Stability against breakup of charges (+1, −1, −1, +2, −1) of masses (10, 10, 10, 1, 1)

Five point charges move in continuous three-dimensional space, with H = Σ pᵢ²/2mᵢ + Σᵢ<ⱼ qᵢqⱼ/rᵢⱼ and ħ = 1. Particles 1 to 5 have charges +1, −1, −1, +2, −1 and masses 10, 10, 10, 1, 1. E is the bottom of the spectrum, at zero total momentum, with identical particles symmetric in space. Labels such as 12 name groups of particles. Is there a bound state, and by how much?

All bounds are rounded outwards (lower ones down, upper ones up), with T rounded up. Percentages come from the printed numbers and, except the first trial function's, are rounded down.

By the HVZ theorem the continuum starts at the lowest breakup into two fragments. A trial energy proves binding only against lower bounds on those. A fragment with no attraction counts as 0, and a pair with attraction −g/r and ν = 1/mᵢ + 1/mⱼ has −g²/(2ν). Triples are bounded below by a verified local energy (Barta) or by their pairs, and quadruples by a splitting into triples. Upper bounds come from Gaussians or from their own breakups. Rounded outwards:
12, 13: g = 1, ν = 0.2, energy −2.5
15: g = 1, ν = 1.1, energy [−0.4546, −0.4545]
24, 34: g = 2, ν = 1.1, energy [−1.8182, −1.8181]
45: g = 2, ν = 2, energy −1
123: [−2.6438, −2.6200], at least 4.8% below its pair 12
124, 134: [−2.5030, −2.5000], not shown to be below its pair 12
125, 135: [−2.5041, −2.5000], not shown to be below its pair 12
145: [−1.0018, −1.0000], not shown to be below its pair 45
234: [−3.0179, −3.0029], at least 65% below its pair 24
245, 345: [−2.2379, −2.2331], at least 22% below its pair 24
1234: [−5.4714, −4.4731]
1235: [−2.7790, −2.6200]
1245, 1345: [−3.5988, −3.5000]
2345: [−3.1229, −3.0029]

The breakups, up to symmetry, are:
fragments | their charges | energy
245 + 13 | 0, 0 | [−4.7379, −4.7331]
1234 + 5 | +1, −1 | [−5.4714, −4.4731]
125 + 34 | −1, +1 | [−4.3223, −4.3181]
123 + 45 | −1, +1 | [−3.6438, −3.6200]
1245 + 3 | +1, −1 | [−3.5988, −3.5000]
234 + 15 | 0, 0 | [−3.4725, −3.4574]
2345 + 1 | −1, +1 | [−3.1229, −3.0029]
1235 + 4 | −2, +2 | [−2.7790, −2.6200]
124 + 35 | +2, −2 | [−2.5030, −2.5000]
145 + 23 | +2, −2 | [−1.0018, −1.0000]
235 + 14 | −3, +3 | 0
The threshold is in [−5.4714, −4.7331]. If the lowest breakup has oppositely charged fragments, their 1/r tail binds them. So it's enough to get below the breakups whose fragments aren't oppositely charged, which lie at or above −4.7379 (245 + 13).

A first trial function is exp(−Σ aᵢⱼrᵢⱼ²), with a₁₂ = a₁₃ = 3.2, a₁₅ = 0.093, a₂₄ = a₃₄ = 0.39, a₄₅ = 0.061 and the rest zero. Its kinetic energy is (3/2)Σaν ≈ (3/2)(2 × 3.2 × 0.2 + 0.093 × 1.1 + 2 × 0.39 × 1.1 + 0.061 × 2) ≈ 3.54. Each ⟨1/r⟩ is √(8/(πΩ)), where Ω is the pair's resistance in a network of conductances aᵢⱼ: Ω₁₂ = Ω₁₃ = 0.2947, Ω₁₄ = 1.366, Ω₁₅ = 6.708, Ω₂₃ = 0.5571, Ω₂₄ = Ω₃₄ = 1.364, Ω₂₅ = Ω₃₅ = 6.885, Ω₄₅ = 6.992. The potential energy is −2 × 2.940 + 2 × 1.365 − 0.6161 + 2.138 − 4 × 1.366 + 2 × 0.6082 − 2 × 0.6035 ≈ −7.08. The total, about −3.54, is 35% short of −5.4714.

Sums of such Gaussians, symmetrized and with every aᵢⱼ locally optimized as a random search adds terms, under a growing cap on their widths, give in ball arithmetic the upper bounds U. Margins are relative, and rounded down.
Gaussians | U | margin below −5.4714 | below −4.7331 (no proof) | seconds
1 | −4.02 | −26.6% | −15.1% | 0.03
4 | −4.60 | −16.0% | −2.82% | 0.2
12 | −4.81 | −12.1% | 1.62% | 0.8
35 | −4.8793 | −10.9% | 3.08% | 2.5
100 | −4.8972 | −10.5% | 3.46% | 7.8
300 | −4.9005 | −10.5% | 3.53% | 41

U first passes −4.7379 with 12 Gaussians, so the system is bound. But U doesn't get below −5.4714, so no least binding energy is proved. A separate splitting of H into triples gives E ≥ −6.512, so the binding energy is at most 1.78.

In the last trial state (⟨1/r⟩ is rounded so as to raise the energy, and ⟨r⟩ is uncertified):
pairs | qᵢqⱼ | ⟨1/r⟩ | ⟨r⟩ | ⟨r⟩ of the pair alone
12, 13 | −1 | 3.4341 | 0.518 | 0.300
14 | +2 | 1.2517 | 1.06 | –
15 | −1 | 0.69849 | 1.95 | 1.65
23 | +1 | 1.7340 | 0.755 | –
24, 34 | −2 | 1.5698 | 0.939 | 0.825
25, 35 | +1 | 0.69253 | 1.94 | –
45 | −2 | 0.78851 | 1.89 | 1.50
Its potential energy is thus V ≤ −9.8004, and its kinetic energy is found to be T ≤ 12.315/m₁ + 7.5252/m₂ + 7.5252/m₃ + 1.8213/m₄ + 0.34283/m₅. For other masses the same state, best dilated, gives E ≤ −V²/(4T). That proves binding if it's below each breakup whose fragments don't have opposite charges, since a 1/r tail binds any that do. For a fragment of three or more, lighter particles keep the lower bound, and ones f times as heavy at worst multiply it by f. For example:
change | T | E ≤ | those breakups ≥ | verdict
m₁ × 0.8 | 5.2086 | −4.610 | −4.461 (12 + 345) | bound
m₁ × 1.25 | 4.6544 | −5.158 | −5.016 (12 + 345) | bound
m₂ × 0.8 | 5.0888 | −4.718 | −4.738 (13 + 245) | undecided
m₂ × 1.25 | 4.7502 | −5.054 | −5.298 (13 + 245) | undecided
m₄ × 0.8 | 5.3560 | −4.483 | −4.738 (12 + 345) | undecided
m₄ × 1.25 | 4.5365 | −5.293 | −5.298 (12 + 345) | undecided
m₅ × 0.8 | 4.9864 | −4.815 | −4.738 (12 + 345) | bound
m₅ × 1.25 | 4.8322 | −4.969 | −5.298 (12 + 345) | undecided
m₂ and m₃ × 0.8 | 5.2770 | −4.550 | −4.461 (12 + 345) | bound
m₂ and m₃ × 1.25 | 4.5997 | −5.220 | −5.576 (12 + 345) | undecided